Gap of a frustration-free condensate with 4 modes

N bosons with annihilators a, b, c, d have the Hamiltonian H/N, where H = B₁†B₁ + B₂†B₂ + B₃†B₃ + B₄†B₄ + 2B₅†B₅ and
B₁ = a² − 2bd
B₂ = ab − 2bc
B₃ = ab − 4cd
B₄ = ab − 4d²
B₅ = ac − bd
Bound the least nonzero level Δ as N → ∞.

All bounds are rounded outwards (lower ones down, upper ones up). The percentage width comes from the printed bounds.

H is a sum of positive terms hᵢⱼ, one for each pair of particles. On monomials in the creation operators it acts by differentiation, and is an integer matrix. Two particles: H = [[2,0,−2], [0,2,−2], [−4,−2,6]] on a²,ac,bd; H = [[3,−2,−4,−8], [−2,4,0,0], [−4,0,16,0], [−4,0,0,32]] on ab,bc,cd,d²; and H = 0 on any other pair. So a pair term has norm at most 33.103.

Upper bounds. A condensate φ on which every B vanishes has zero energy. Move one boson to an eigenvector of the weighted sum of ∇B∇Bᵀ/|φ|². That state is an eigenstate of H/N up to an error of order 1/√N, so each nonzero eigenvalue x is at least Δ. For example, by amplitudes a:b:c:d,
0:1:0:0 has [[3,0,−2,0], [0,0,0,0], [−2,0,4,0], [0,0,0,6]], x(x − 6)(x² − 7x + 8) = 0, so Δ ≤ (7 − √17)/2 ≤ 1.439.
0:0:1:0 has [[2,0,0,0], [0,4,0,0], [0,0,0,0], [0,0,0,16]], x(x − 2)(x − 4)(x − 16) = 0, so Δ ≤ 2.
2:2:1:1 has [[15,−1,−6,−22], [−1,7,−6,−6], [−6,−6,20,4], [−22,−6,4,52]]/5, x(25x³ − 470x² + 2120x − 2432) = 0, so Δ ≤ 1.790.

Lower bounds. H² sums products of pair terms that coincide (≥ 0), share one particle (T) or are disjoint (R ≥ 0). If T + tR ≥ κH for n particles and some fixed t, averaging over the n-subsets of N particles gives T + tR(n − 3)/(N − 3) ≥ κH(N − 2)/(n − 2). For large N the left side is at most H², so Δ ≥ κ/(n − 2).

Lower bounds on Δ as n grows. Knabe's version uses only the n-particle gap ε and the pair term's norm, and the other columns are κ/(n − 2):
n | largest matrix | gap ε of H ≥ | Knabe (ε − 33.103)/(n − 2) | t = 0 | t = 1 | t = 100 | seconds
3 | 18 | 0.3744 | none | fails (≈ −21) | fails (≈ −21) | fails (≈ −21) | 0.02
4 | 33 | 1.373 | none | fails (≈ −11) | fails (≈ −10) | fails (≈ −3.7) | 0.02
5 | 54 | 2.928 | none | fails (≈ −7.8) | fails (≈ −6.3) | fails (≈ −0.69) | 0.02
7 | 118 | 5.869 | none | fails (≈ −4.8) | fails (≈ −2.9) | 0.671 | 0.05
10 | 284 | 9.854 | none | fails (≈ −3.0) | fails (≈ −1.2) | 1.27 | 0.2

So 1.27 ≤ Δ ≤ 1.439, a width of 12% of the upper bound. A worst state (uncertified) at n = 10, t = 100 has mean composition 11:84:4:1%, against 0:100:0:0% for the best condensate above.